LiHe₂⁶⁺ as a scalene triangle: a lower bound from the local energy, built term by term

An electron moves around these fixed nuclei, with positions (x, y, z) in bohr:
  1: charge 3 at (−0.14, 0.12, 0)
  2: charge 2 at (−0.04, −0.33, 0)
  3: charge 2 at (0.53, −0.05, 0)
E is the ground-state energy. In atomic units, without the constant repulsion between the nuclei, H = −∇²/2 + V, where V is the sum over the nuclei of −(charge)/(distance from the nucleus). Write Δ for ∇².
A variational calculation with many Gaussians gives E ≈ −12.065 (computed). The task is to prove a lower bound without a basis set.

Terms that are alike share a coefficient, and are written as sums:
  Σ is over all the nuclei
  Σ_A is over nucleus 1
  Σ_B is over nucleus 2
  Σ_C is over nucleus 3
  Σ_K is over the pair (1, 2), 0.46 apart
  Σ_L is over the pair (2, 3), 0.64 apart
  Σ_M is over the pair (1, 3), 0.69 apart
  Σ_T is over the triple (1, 2, 3)
Inside a sum, a, b and d are the electron's distances from the first, second and third nucleus. So |∇a| = 1 and Δa = 2/a, and c = ∇a·∇b is the cosine of the angle between the directions to the two nuclei. Also r² = x² + y² + z².

The local energy of φ = exp(−S) is
  W = Hφ/φ = V + ΔS/2 − |∇S|²/2.
For any state ψ, integration by parts gives ⟨ψ|H − W|ψ⟩ = ∫|∇ψ − ψ∇φ/φ|²/2 ≥ 0, so E ≥ inf W (Barta's inequality). Here S must be finite inside the region. It may have cusps, but no kink across a surface, which would add a delta function to W. W is concave in the coefficients of S, so optimizing them is a convex problem with one constraint for each configuration, and only a few constraints are active. Adding a multiple of f to S changes W at the rate Δf/2 − ∇S·∇f. It can raise the best bound by at most its coefficient times the sum of these rates, weighted by the active constraints' Lagrange multipliers. Limits are for ε → 0⁺. Where W diverges, the constraint is that its leading coefficient is not negative, and the rates are those of that coefficient. The rates use the printed coefficients. Multipliers and optimized values are only computed. The multipliers add up to 1, apart from those where W diverges, and negligible ones are left out. “Proved” means that W ≥ the bound was verified for all configurations by interval arithmetic on boxes, with 1/r as a coordinate far away, and with each pole bounded through its coefficient. Proved bounds are rounded down, and the gaps and their percentages come from the bounds and E as printed.

Start with S = α Σ_A(a) + β Σ_B(a) + γ Σ_C(a), a product of orbitals on all the nuclei. W's poles at the nuclei must not be negative, so α ≥ 3, β ≥ 2 and γ ≥ 2. But far away all the ∇a are parallel, so |∇S|² tends to at least 49, and the best bound is only −49/2. S needs each cusp only near its own nucleus.

Each new term comes from a scan of simple ones, with additive constants sized from the variational calculation. Every candidate in turn is added, with all the coefficients roughly optimized, and one is picked by how close its bound comes to the computed E, with a penalty for a long formula. The other candidates shown are sampled afterwards, favouring those that gain, but leaving out any that beat it or nearly tie. Pairs of the candidates shown are tried too, though some may be skipped. A pair is kept only if it looks clearly better than those tried that include the term picked and have no tiny coefficient. The search also tries dropping a term that it added earlier, or changing any additive constant in it. These tries are reported only when they are adopted.

Round 1. About 340 candidates are tried for a term δf, including these:
  f = ln(2 Σ_A(exp(−2.5a)) + Σ_B(exp(−2.5a)) + Σ_C(exp(−2.5a))).
  f = Σ_C(1/(0.05 + a²)), Δf = Σ_C(8a²/(0.05 + a²)³ − 6/(0.05 + a²)²).
  f = Σ_M(ln(0.5 + ab)), Δf = Σ_M(2a/(b(0.5 + ab)) + 2b/(a(0.5 + ab)) + 2c/(0.5 + ab) − a²/(0.5 + ab)² − b²/(0.5 + ab)² − 2abc/(0.5 + ab)²).
  f = Σ_T(ln(a + b + d)).
  f = Σ_B(1/(0.05 + a²)), Δf = Σ_B(8a²/(0.05 + a²)³ − 6/(0.05 + a²)²).
  f = y/(0.05 + r²)², Δf = 24r²y/(0.05 + r²)⁴ − 20y/(0.05 + r²)³.
With all the coefficients optimized again:
  f | best δ | bound
  ln(2 Σ_A(exp(−2.5a)) + Σ_B(exp(−2.5a)) + Σ_C(exp(−2.5a))) | −1.2 | −12.5
  Σ_C(1/(0.05 + a²)) | no gain (meaning under about 1% of what is left to gain)
  Σ_M(ln(0.5 + ab)) | 1.7 | −16.3
  Σ_T(ln(a + b + d)) | 0.36 | −22.5
  Σ_B(1/(0.05 + a²)) | no gain
  y/(0.05 + r²)² | no gain
Keep ln(2 Σ_A(exp(−2.5a)) + Σ_B(exp(−2.5a)) + Σ_C(exp(−2.5a))), so that S = α Σ_A(a) + β Σ_B(a) + γ Σ_C(a) + δ ln(2 Σ_A(exp(−2.5a)) + Σ_B(exp(−2.5a)) + Σ_C(exp(−2.5a))).
With δ = −1.2, γ = 0.2, β = 0.47 and α = 0.69, E ≥ −12.53 is proved, which leaves a gap of 0.47 to the computed E.
At the optimum, the active constraints are:
  (1) (0.08, −0.26, 0.26), 0.29 from nucleus 2: multiplier 0.73
  (2) (−0.2, 0.26, 0), 0.15 from nucleus 1: multiplier 0.27

Round 2. About 290 candidates are tried for a term ηf, including these:
  f = Σ_M(a/(a + b)), Δf = Σ_M(2/(a(a + b)) − 2(2 + c)/(a + b)² − 2a/(b(a + b)²) + 4a(1 + c)/(a + b)³).
  f = Σ_K(ab/(1 + a + b)), Δf = Σ_K(2a/(b(1 + a + b)) + 2b/(a(1 + a + b)) + 2c/(1 + a + b) − 2a(2 + c)/(1 + a + b)² − 2b(2 + c)/(1 + a + b)² + 4ab(1 + c)/(1 + a + b)³).
  f = 1/Σ(1/(0.2 + a)), for which, with m for the sum, ∇m = Σ((−1/(0.2 + a)²)∇a), Δm = Σ(2/(0.2 + a)³ − 2/(a(0.2 + a)²)) and Δf = 2|∇m|²/m³ − Δm/m².
  f = ln(0.03 Σ_A(exp(−3a)) + Σ_B(exp(−3a)) + Σ_C(exp(−3a))).
  f = Σ_K(a/(1 + b)), Δf = Σ_K(2/(a(1 + b)) − 2a/(b(1 + b)²) − 2c/(1 + b)² + 2a/(1 + b)³).
  f = Σ_K((a − b)⁴), Δf = Σ_K(8(a − b)³/a − 8(a − b)³/b + 24(1 − c)(a − b)²).
  f = Σ_K(ln(0.5 + ab)), Δf = Σ_K(2a/(b(0.5 + ab)) + 2b/(a(0.5 + ab)) + 2c/(0.5 + ab) − a²/(0.5 + ab)² − b²/(0.5 + ab)² − 2abc/(0.5 + ab)²).
With all the coefficients optimized again:
  f | rates at (1), (2) | weighted sum | best η | bound
  Σ_M(a/(a + b)) | −0.78, 1.1 | −0.27 | −0.082 | −12.50
  Σ_K(ab/(1 + a + b)) | 0.078, 0.74 | 0.26 | 0.75 | −12.38
  1/Σ(1/(0.2 + a)) | −0.15, 0.32 | −0.023 | −0.35 | −12.50
  ln(0.03 Σ_A(exp(−3a)) + Σ_B(exp(−3a)) + Σ_C(exp(−3a))) | −0.51, 6.7 | 1.4 | 0.058 | −12.44
  Σ_K(a/(1 + b)) | −0.99, 1.3 | −0.37 | −0.54 | −12.36
  Σ_K((a − b)⁴) | 0.24, −1.9 | −0.34 | −0.16 | −12.47
  Σ_K(ln(0.5 + ab)) | 0.44, 2.6 | 1.0 | 0.26 | −12.32
Keep Σ_K(ln(0.5 + ab)), so that S = α Σ_A(a) + β Σ_B(a) + γ Σ_C(a) + δ ln(2 Σ_A(exp(−2.5a)) + Σ_B(exp(−2.5a)) + Σ_C(exp(−2.5a))) + η Σ_K(ln(0.5 + ab)).
With η = 0.26, δ = −1.14, γ = 0.24, β = 0.4 and α = 0.54, E ≥ −12.34 is proved, which leaves a gap of 0.28.
At the optimum, the active constraints are:
  (1) (−0.03, −0.11, 0.24), 0.33 from nucleus 2: multiplier 0.65
  (2) (−0.3, 0.28, 0), 0.23 from nucleus 1: multiplier 0.24
  (3) (0.68, −0.03, 0), 0.15 from nucleus 3: multiplier 0.11

Round 3. About 280 candidates are tried for a term ζf, including these:
  f = ln(Σ(1/(2 + a)²)), for which, with m for the sum, ∇m = Σ((−2/(2 + a)³)∇a), Δm = Σ(6/(2 + a)⁴ − 4/(a(2 + a)³)) and Δf = Δm/m − |∇m|²/m².
  f = Σ_L(b/(0.1 + a)), Δf = Σ_L(2/(b(0.1 + a)) − 2b/(a(0.1 + a)²) − 2c/(0.1 + a)² + 2b/(0.1 + a)³).
  f = Σ_K(ln(a² + b²)), Δf = Σ_K(12/(a² + b²) − 4a²/(a² + b²)² − 4b²/(a² + b²)² − 8abc/(a² + b²)²).
  f = Σ_L(ln(0.05 + (a − b)²)), Δf = Σ_L(4(a − b)/(a(0.05 + (a − b)²)) − 4(a − b)/(b(0.05 + (a − b)²)) + 4(1 − c)/(0.05 + (a − b)²) + 8(a − b)²(c − 1)/(0.05 + (a − b)²)²).
  f = y²/√(0.5 + r²), Δf = −7y²/((0.5 + r²)√(0.5 + r²)) + 3r²y²/((0.5 + r²)²√(0.5 + r²)) + 2/√(0.5 + r²).
  f = Σ_K(a/(0.3 + b)), Δf = Σ_K(2/(a(0.3 + b)) − 2a/(b(0.3 + b)²) − 2c/(0.3 + b)² + 2a/(0.3 + b)³).
With all the coefficients optimized again:
  f | rates at (1), (2), (3) | weighted sum | best ζ | bound
  ln(Σ(1/(2 + a)²)) | −0.32, 1.2, 0.31 | 0.11 | 0.99 | −12.245
  Σ_L(b/(0.1 + a)) | 3.6, 1.1, 2.2 | 2.8 | 0.0027 | −12.317
  Σ_K(ln(a² + b²)) | 4.74, −9.00, −8.42 | −0.0052 | no gain
  Σ_L(ln(0.05 + (a − b)²)) | −6.4, −1.2, −15 | −6.1 | −0.00094 | −12.319
  y²/√(0.5 + r²) | 1.1, −1.1, 1.0 | 0.56 | 0.011 | −12.320
  Σ_K(a/(0.3 + b)) | 0.74, 0.0070, −0.76 | 0.40 | 0.038 | −12.310
Keep ln(Σ(1/(2 + a)²)), so that S = α Σ_A(a) + β Σ_B(a) + γ Σ_C(a) + δ ln(2 Σ_A(exp(−2.5a)) + Σ_B(exp(−2.5a)) + Σ_C(exp(−2.5a))) + η Σ_K(ln(0.5 + ab)) + ζ ln(Σ(1/(2 + a)²)).
With ζ = 1, η = 0.183, δ = −1.3, γ = 0.4, β = 0.6 and α = 0.7, E ≥ −12.252 is proved, which leaves a gap of 0.19.
At the optimum, the active constraints are:
  (1) (0.09, −0.12, 0.31), 0.40 from nucleus 2: multiplier 0.392
  (2) (0.19, 0.43, 0), 0.45 from nucleus 1: multiplier 0.23
  (3) (−0.21, −0.2, 0), 0.21 from nucleus 2: multiplier 0.22
  (4) (−0.25, 0.19, 0), 0.13 from nucleus 1: multiplier 0.11
  (5) (0.61, −0.04, 0), 0.081 from nucleus 3: multiplier 0.04
  (6) (1/ε, 0, 0.1/ε), far away: multiplier 0.008

Round 4. About 280 candidates are tried for a term κf, including these:
  f = ln(Σ_A(exp(−6a)) + 0.5 Σ_B(exp(−6a)) + Σ_C(exp(−6a))).
  f = Σ_T(ln(a + b + d)).
  f = ln(2 Σ_A(exp(−6a)) + Σ_B(exp(−6a)) + Σ_C(exp(−6a))).
  f = ln(Σ_A(exp(−6a)) + 2 Σ_B(exp(−6a)) + Σ_C(exp(−6a))).
With all the coefficients optimized again:
  f | rates at (1), (2), (3), (4), (5), (6) | weighted sum | best κ | bound
  ln(Σ_A(exp(−6a)) + 0.5 Σ_B(exp(−6a)) + Σ_C(exp(−6a))) | 9.3, 13, −1.7, −19, −47, 30 | 2.5 | 0.029 | −12.193
  Σ_T(ln(a + b + d)) | −0.84, −3.1, 1.7, −2.4, 0.043, 0 | −0.93 | −0.025 | −12.228
  ln(2 Σ_A(exp(−6a)) + Σ_B(exp(−6a)) + Σ_C(exp(−6a))) | 8.7, 12, −1.9, −19, −45, 30 | 2.1 | 0.028 | −12.216
  ln(Σ_A(exp(−6a)) + 2 Σ_B(exp(−6a)) + Σ_C(exp(−6a))) | 6.43, 12.9, −10.9, −15.6, −45.0, 29.7 | −0.19 | no gain
Keep ln(Σ_A(exp(−6a)) + 0.5 Σ_B(exp(−6a)) + Σ_C(exp(−6a))), so that S = α Σ_A(a) + β Σ_B(a) + γ Σ_C(a) + δ ln(2 Σ_A(exp(−2.5a)) + Σ_B(exp(−2.5a)) + Σ_C(exp(−2.5a))) + η Σ_K(ln(0.5 + ab)) + ζ ln(Σ(1/(2 + a)²)) + κ ln(Σ_A(exp(−6a)) + 0.5 Σ_B(exp(−6a)) + Σ_C(exp(−6a))).
With κ = 0.03, ζ = 1, η = 0.18, δ = −1.435, γ = 0.36, β = 0.558 and α = 0.605, E ≥ −12.197 is proved, which leaves a gap of 0.13.
At the optimum, the active constraints with the largest multipliers are:
  (1) (0.02, 0.45, 0), 0.37 from nucleus 1: multiplier 0.257
  (2) (−0.01, −0.17, 0.21), 0.27 from nucleus 2: multiplier 0.26
  (3) (0.41, 0.27, 0), 0.34 from nucleus 3: multiplier 0.24
  (4) (−0.18, −0.26, 0), 0.16 from nucleus 2: multiplier 0.15

Round 5. About 270 candidates are tried for a term νf, including these:
  f = Σ_M(1/(a + b)), Δf = Σ_M(−2/(a(a + b)²) − 2/(b(a + b)²) + 4(1 + c)/(a + b)³).
  f = Σ_T(1/(a + b + d)).
  f = ln(Σ(a)), for which, with m for the sum, ∇m = Σ((1)∇a), Δm = Σ(2/a) and Δf = Δm/m − |∇m|²/m².
  f = Σ_M(a/(1 + b)), Δf = Σ_M(2/(a(1 + b)) − 2a/(b(1 + b)²) − 2c/(1 + b)² + 2a/(1 + b)³).
  f = y²/(0.05 + r²), Δf = 2/(0.05 + r²) − 14y²/(0.05 + r²)² + 8r²y²/(0.05 + r²)³.
  f = Σ_C(√(0.5 + a²)), Δf = Σ_C(3/√(0.5 + a²) − a²/((0.5 + a²)√(0.5 + a²))).
With all the coefficients optimized again:
  f | best ν | bound
  Σ_M(1/(a + b)) | 0.016 | −12.164
  Σ_T(1/(a + b + d)) | 0.018 | −12.183
  ln(Σ(a)) | −0.033 | −12.182
  Σ_M(a/(1 + b)) | −0.17 | −12.184
  y²/(0.05 + r²) | −0.0010 | −12.191
  Σ_C(√(0.5 + a²)) | 0.069 | −12.186
Keep Σ_M(1/(a + b)), so that S = α Σ_A(a) + β Σ_B(a) + γ Σ_C(a) + δ ln(2 Σ_A(exp(−2.5a)) + Σ_B(exp(−2.5a)) + Σ_C(exp(−2.5a))) + η Σ_K(ln(0.5 + ab)) + ζ ln(Σ(1/(2 + a)²)) + κ ln(Σ_A(exp(−6a)) + 0.5 Σ_B(exp(−6a)) + Σ_C(exp(−6a))) + ν Σ_M(1/(a + b)).
With ν = 0.016, κ = 0.03, ζ = 0.9, η = 0.18, δ = −1.415, γ = 0.364, β = 0.543 and α = 0.615, E ≥ −12.169 is proved, which leaves a gap of 0.10.

So far, S = 0.615 Σ_A(a) + 0.543 Σ_B(a) + 0.364 Σ_C(a) − 1.415 ln(2 Σ_A(exp(−2.5a)) + Σ_B(exp(−2.5a)) + Σ_C(exp(−2.5a))) + 0.18 Σ_K(ln(0.5 + ab)) + 0.9 ln(Σ(1/(2 + a)²)) + 0.03 ln(Σ_A(exp(−6a)) + 0.5 Σ_B(exp(−6a)) + Σ_C(exp(−6a))) + 0.016 Σ_M(1/(a + b))
gives E ≥ −12.169. The gap is 0.86% of the binding energy, −E.

The search went further. Those steps are left out, as each gained little or was not proved, but they did lead to a better bound. The best one proved is E ≥ −12.154, which leaves a gap of 0.089, and comes from
  S = 0.659 Σ_A(a) + 0.515 Σ_B(a) + 0.376 Σ_C(a) − 1.382 ln(2 Σ_A(exp(−2.5a)) + Σ_B(exp(−2.5a)) + Σ_C(exp(−2.5a))) + 0.18 Σ_K(ln(0.5 + ab)) + 0.95 ln(Σ(1/(2 + a)²)) + 0.033 ln(Σ_A(exp(−6a)) + 0.5 Σ_B(exp(−6a)) + Σ_C(exp(−6a))) + 0.017 Σ_M(1/(a + b)) − 0.04 ln(Σ_A(exp(−3a)) + 2 Σ_B(exp(−3a)) + Σ_C(exp(−3a))).